A polyomino of 13 squares in the magnetic field B = 1.5

· ■ · · ·
· ■ ■ ■ ·
■ ■ ■ ■ ■
■ ■ ■ ■ ·

These unit squares have the origin at the picture's lower left corner. Bound the lowest eigenvalue λ₁ of the continuum (−i∇ − A)², with curl A = B and hard walls.

Bounds, including that on |A|, are rounded outwards (lower ones down, upper ones up). Percentages come from the printed bounds.

The flux is 1.5×13/2π = 3.10 quanta. Take A = B(−0.6y + 1.1, 0.4x − 0.8).

hull corner | A/B | squared
(0, 0) | (1.1, −0.8) | 1.85
(4, 0) | (1.1, 0.8) | 1.85
(5, 1) | (0.5, 1.2) | 1.69
(5, 2) | (−0.1, 1.2) | 1.45
(4, 3) | (−0.7, 0.8) | 1.13
(2, 4) | (−1.3, 0) | 1.69
(1, 4) | (−1.3, −0.4) | 1.85
(0, 2) | (−0.1, −0.8) | 0.65

So |A| ≤ 1.37B, and by the triangle inequality no √λₙ moves faster than 1.37 per unit of B. If the bound so carried for level n exceeds Ritz value n − 1, Lehmann–Goerisch restores tight lower bounds below n. Each step thus spends at least one level. At B = 0, where Lehmann–Goerisch starts the chain from Liu's bound on a higher level, 1.8740 ≤ λ₁ ≤ 1.8742. Each row carries one bound to the next field, checks it against the Ritz value below it, and encloses λ₁ there.

at the old B | new B | carried bound | Ritz | λ₁
λ₂₂ ≥ 27.63 | 0.07 | (√27.63 − 0.0959)² ≥ 26.63 | λ₂₁ ≤ 26.39 | 1.874 to 1.875
λ₂₁ ≥ 26.16 | 0.12 | (√26.16 − 0.0685)² ≥ 25.46 | λ₂₀ ≤ 25.29 | 1.876 to 1.877
λ₂₀ ≥ 25.15 | 0.14 | (√25.15 − 0.0274)² ≥ 24.87 | λ₁₉ ≤ 24.68 | 1.877 to 1.878
λ₁₉ ≥ 24.44 | 0.19 | (√24.44 − 0.0685)² ≥ 23.76 | λ₁₈ ≤ 23.56 | 1.880 to 1.881
λ₁₈ ≥ 23.34 | 0.35 | (√23.34 − 0.2192)² ≥ 21.27 | λ₁₇ ≤ 21.19 | 1.894 to 1.895
λ₁₆ ≥ 20.77 | 0.48 | (√20.77 − 0.1781)² ≥ 19.17 | λ₁₅ ≤ 19.10 | 1.912 to 1.913
λ₁₄ ≥ 18.68 | 0.55 | (√18.68 − 0.0959)² ≥ 17.86 | λ₁₃ ≤ 17.76 | 1.924 to 1.925
λ₁₃ ≥ 17.67 | 0.7 | (√17.67 − 0.2055)² ≥ 15.98 | λ₁₂ ≤ 15.87 | 1.955 to 1.956
λ₁₂ ≥ 15.79 | 0.74 | (√15.79 − 0.0548)² ≥ 15.35 | λ₁₁ ≤ 15.24 | 1.965 to 1.966
λ₁₁ ≥ 15.19 | 0.9 | (√15.19 − 0.2192)² ≥ 13.52 | λ₁₀ ≤ 13.43 | 2.008 to 2.009
λ₉ ≥ 13.15 | 1.06 | (√13.15 − 0.2192)² ≥ 11.60 | λ₈ ≤ 11.56 | 2.059 to 2.061
λ₈ ≥ 11.44 | 1.13 | (√11.44 − 0.0959)² ≥ 10.80 | λ₇ ≤ 10.71 | 2.084 to 2.085
λ₇ ≥ 10.60 | 1.2 | (√10.60 − 0.0959)² ≥ 9.984 | λ₆ ≤ 9.807 | 2.111 to 2.112
λ₆ ≥ 9.754 | 1.43 | (√9.754 − 0.3151)² ≥ 7.885 | λ₅ ≤ 7.831 | 2.208 to 2.209
λ₅ ≥ 7.771 | 1.5 | (√7.771 − 0.0959)² ≥ 7.245 | λ₄ ≤ 6.844 | 2.24064 to 2.24082

After 15 steps with 1766 quintic functions (5.9 s), 2.24064 ≤ λ₁ ≤ 2.24082, a width of 0.049% of the magnetic shift, which is about 2.24082 − 1.8740 = 0.36682. Also 3.618 ≤ λ₂ ≤ 3.619 and 5.385 ≤ λ₃ ≤ 5.388. The Landau bound λ₁ ≥ B reaches 67% of λ₁, and the diamagnetic bound, which is the field-free 1.8740, reaches 84%. Uncertified, the field-free state has the position covariance C ≈ [0.458, 0.041; 0.041, 0.294], so its shift B² det C/tr C ≈ 0.398 in the best linear gauge is 1.09 times the true one.